Weighted clusters for the spin-1/2 Heisenberg model in a field on the bond-decorated kagome lattice, h = 1

Spins 1/2 sit on the infinite kagome lattice with an extra site on every bond. Its 2D cell has nine sites (A1 to A3, B1 to B6), and B2(0,−1) is B2 shifted by (0,−1) cells. Each cell's twelve bonds are equivalent, with J = 1: A1–B1, A1–B2, A1–B4, A1–B5, A2–B1, A2–B2(0,−1), A2–B3, A2–B6(−1,0), A3–B3, A3–B4, A3–B5(1,−1), A3–B6.
H = Σ J Sᵢ·Sⱼ − h Σ Sᶻᵢ counts each bond once, with h = 1 and ħ = 1. Bound the ground-state energy per site, e.

Bounds are rounded outwards (lower ones down, upper ones up), and the levels in the term-by-term sum down. Unless stated otherwise, gaps and percentages come from the printed numbers.

Let c be the mean of ⟨S·S⟩ over the bonds and m(A), m(B) those of ⟨Sᶻ⟩ over each letter's sites. Then e = (4/3)c − (1/3)m(A) − (2/3)m(B). Let each bond take the field 0.25 |J| from an A site and 0.5 |J| from a B site. One bond splits by its total Sᶻ, with levels −0.25 ± √0.265625, −0.125, 0.625. Term by term, e ≥ −(4/3) × 0.7654 > −1.0206.

Any state bounds e from above. These repeat a unit along the given cell vectors, perhaps with commuting or disjoint gates on top, so that interval arithmetic can evaluate them on the infinite lattice.
optimized unit | repeated by | e ≤
nine unentangled spins | (1,0) (0,1) | −0.5 + 10⁻⁶
nine spins with 12 commuting gates exp(−iθSᶻSᶻ), one a bond, in local axes | (1,0) (0,1) | −0.6260
one 16-site and one 11-site cluster | (1,1) (1,−2) | −0.6136
one 16-site and one 11-site cluster joined by five 4-site and one 3-site gate | (1,0) (1,−3) | −0.6406

For Anderson's cluster bound, spread one cell's total couplings, 12 for c, −3 for m(A) and −6 for m(B), over the matching terms in a cluster, to make an operator W. Averaged over its symmetry copies, ⟨W⟩ = 9e in the ground state, so e ≥ λ/9 for its lowest eigenvalue λ. The weights can be tuned, and other terms added with weights that cancel over equivalent places, since neither changes that average. These are six of 50 clusters tried with tuned weights, each the best trade-off of bound and simplicity in its size range, except V, picked as a weaker contrast:
I, a bond with three of its four neighbours: A1, B1, B4, B5, A2
II, A1 with its four neighbours and two further sites: A1, B1, B2, B4, B5, A2, A2(0,1)
III, A1 with its four neighbours and four further sites: A1, B1, B2, B4, B5, A2, A3, A2(0,1), A3(−1,1)
IV, A1 with its four neighbours and six further sites: A1, B1, B2, B4, B5, A2, A3, A2(0,1), A3(−1,1), B3, B6(−1,1)
V, a dodecagon: A1, B2, A2(0,1), B3(0,1), A3(0,1), B5(1,0), A1(1,0), B1(1,0), A2(1,0), B6, A3, B4
VI, B1 with its two neighbours and eleven further sites: B1, A1, A2, B3, B4, A3, B5, B6(−1,0), B2, B2(0,−1), A3(−1,0), A3(−1,1), A1(0,−1), A2(0,1)

The table has certified lower bounds on e, with the number of free weights in brackets. The gap is from a row's best bound to the best trial state's energy, relative to that energy's magnitude, 0.6406.
cluster | sites | bonds | equal weights | tuned weights | added pair terms | added three-site terms | gap | seconds
I | 5 | 4 | −0.7481 | −0.6934 (6) | −0.6901 (12) | −0.6900 (16) | 7.7% | 0.2
II | 7 | 6 | −0.7155 | −0.6597 (4) | −0.6566 (10) | −0.6562 (20) | 2.4% | 0.4
III | 9 | 8 | −0.6852 | −0.6502 (2) | −0.6473 (6) | −0.6471 (12) | 1.0% | 1
IV | 11 | 12 | −0.6758 | −0.6486 (4) | −0.6464 (14) | −0.6459 (40) | 0.83% | 2
V | 12 | 12 | −0.6857 | none free | none free | none free | 7.0% | 0.6
VI | 14 | 14 | −0.6745 | −0.6467 (12) | −0.6442 (66) | not run | 0.56% | 34
On VI, tuned weights close 82% of the gap from −0.6745 and added pair terms 7.4%. The 11 sites of IV beat the 12 of V by 0.0398.

Number the sites of IV from 1 to 11. Each row's terms share its weight evenly.
for | terms | equal weight | mean in a ground state of that W | tuned weight
c | 1–2, 1–3, 1–4, 1–5 | 4 | −0.337 | 8.19
c | 2–6, 3–8, 4–7, 5–9 | 4 | −0.470 | 3.49
c | 6–10, 7–10, 8–11, 9–11 | 4 | −0.426 | 0.32
m(A) | 1 | −0.6 | −0.342 | −1.33
m(A) | 6, 7, 8, 9 | −2.4 | −0.320 | −1.67
m(B) | 2, 3, 4, 5 | −4 | 0.362 | −5.81
m(B) | 10, 11 | −2 | 0.338 | −0.19
Equal weights let c be −0.470 on 2–6 but −0.337 on the equivalent 1–2. Tuning gives these two terms the weights 0.87 and 2.0, and both means become −0.361 in a mixture of the tuned W's lowest states. For total Sᶻ = −3/2, −1/2, 1/2, 3/2, 5/2, W's lowest levels are −5.4637, −5.6598, −5.8378, −5.8365, −5.7467, and no other sector goes below the least of them. With these rounded weights, interval Cholesky factorization proves W ≥ −5.8378, so e ≥ −0.6487. The table's −0.6486 comes from a separate certificate, with the weights tuned to seven decimals.

That optimum still tells apart operators that the lattice makes equivalent. Added terms equalize the sets (a) and (b) in turn, each the best of up to four tried, using three of the ten further free weights.
set | added terms | mean just before its turn | weight
(a) | SˣSˣ + SʸSʸ on 1–6, 1–7, 1–8, 1–9 | 0.084 | −0.42
(a) | SˣSˣ + SʸSʸ on 6–7, 8–9 | 0.144 | 0.42
(b) | Sᶻ₁Sᶻ₂, Sᶻ₁Sᶻ₃, Sᶻ₁Sᶻ₄, Sᶻ₁Sᶻ₅ | −0.162 | −0.93
(b) | Sᶻ₂Sᶻ₆, Sᶻ₄Sᶻ₇, Sᶻ₃Sᶻ₈, Sᶻ₅Sᶻ₉ | −0.161 | 1.35
(b) | Sᶻ₆Sᶻ₁₀, Sᶻ₇Sᶻ₁₀, Sᶻ₈Sᶻ₁₁, Sᶻ₉Sᶻ₁₁ | −0.167 | −0.42
The seven earlier weights are now 8.44, 2.97, 0.59, −0.85, −2.15, −5.57, −0.43. With this rounding, W ≥ −5.8188, so e ≥ −0.6466, a gain of 0.0021. With unrounded weights, the two steps bring 93% and 7% of the gain. The table's −0.6464 comes from a separate certificate, with all 14 free weights tuned to seven decimals.

The best lower bound is the table's entry for VI with added pair terms, whose certificate isn't printed. So −0.6442 ≤ e ≤ −0.6406, which is 0.1406 to 0.1442 below the unentangled state's −0.5. Diagonalizing 9 sites with periods (1,0) (0,1) gives an uncertified −0.6542, which the lower bound rules out for the infinite lattice.
uncertified mean | optimum of cluster VI | best trial state | difference × coefficient in e
c | −0.3577 | −0.3555 | 0.0029
m(A) | −0.3071 | −0.3359 | 0.0096
m(B) | 0.4044 | 0.4179 | −0.0090
The last column adds up to 0.0035, which differs from cluster VI's gap of 0.0036 owing to rounding.

Retuning cluster IV, without added terms, at other values of h gives these bounds, beside its uncertified means:
h | e ≥ | c | m(A) | m(B)
0.25 | −0.5283 | −0.37 | −0.25 | 0.35
0.5 | −0.5669 | −0.37 | −0.28 | 0.38
0.75 | −0.6073 | −0.36 | −0.28 | 0.39
1.25 | −0.6910 | −0.36 | −0.26 | 0.39
1.5 | −0.7360 | −0.33 | −0.18 | 0.38
2 | −0.8389 | −0.28 | −0.08 | 0.39
Used as a trial state at another h, the original ground state has energy e + (−(1/3)m(A) − (2/3)m(B))(h − 1), which can't be below that row's bound. Since e ≤ −0.6406, h = 1.5 gives (1/3)m(A) + (2/3)m(B) ≤ (−0.7360 + 0.6406)/(−0.5) ≤ 0.191 and h = 0.25 gives (1/3)m(A) + (2/3)m(B) ≥ (−0.5283 + 0.6406)/0.75 ≥ 0.149.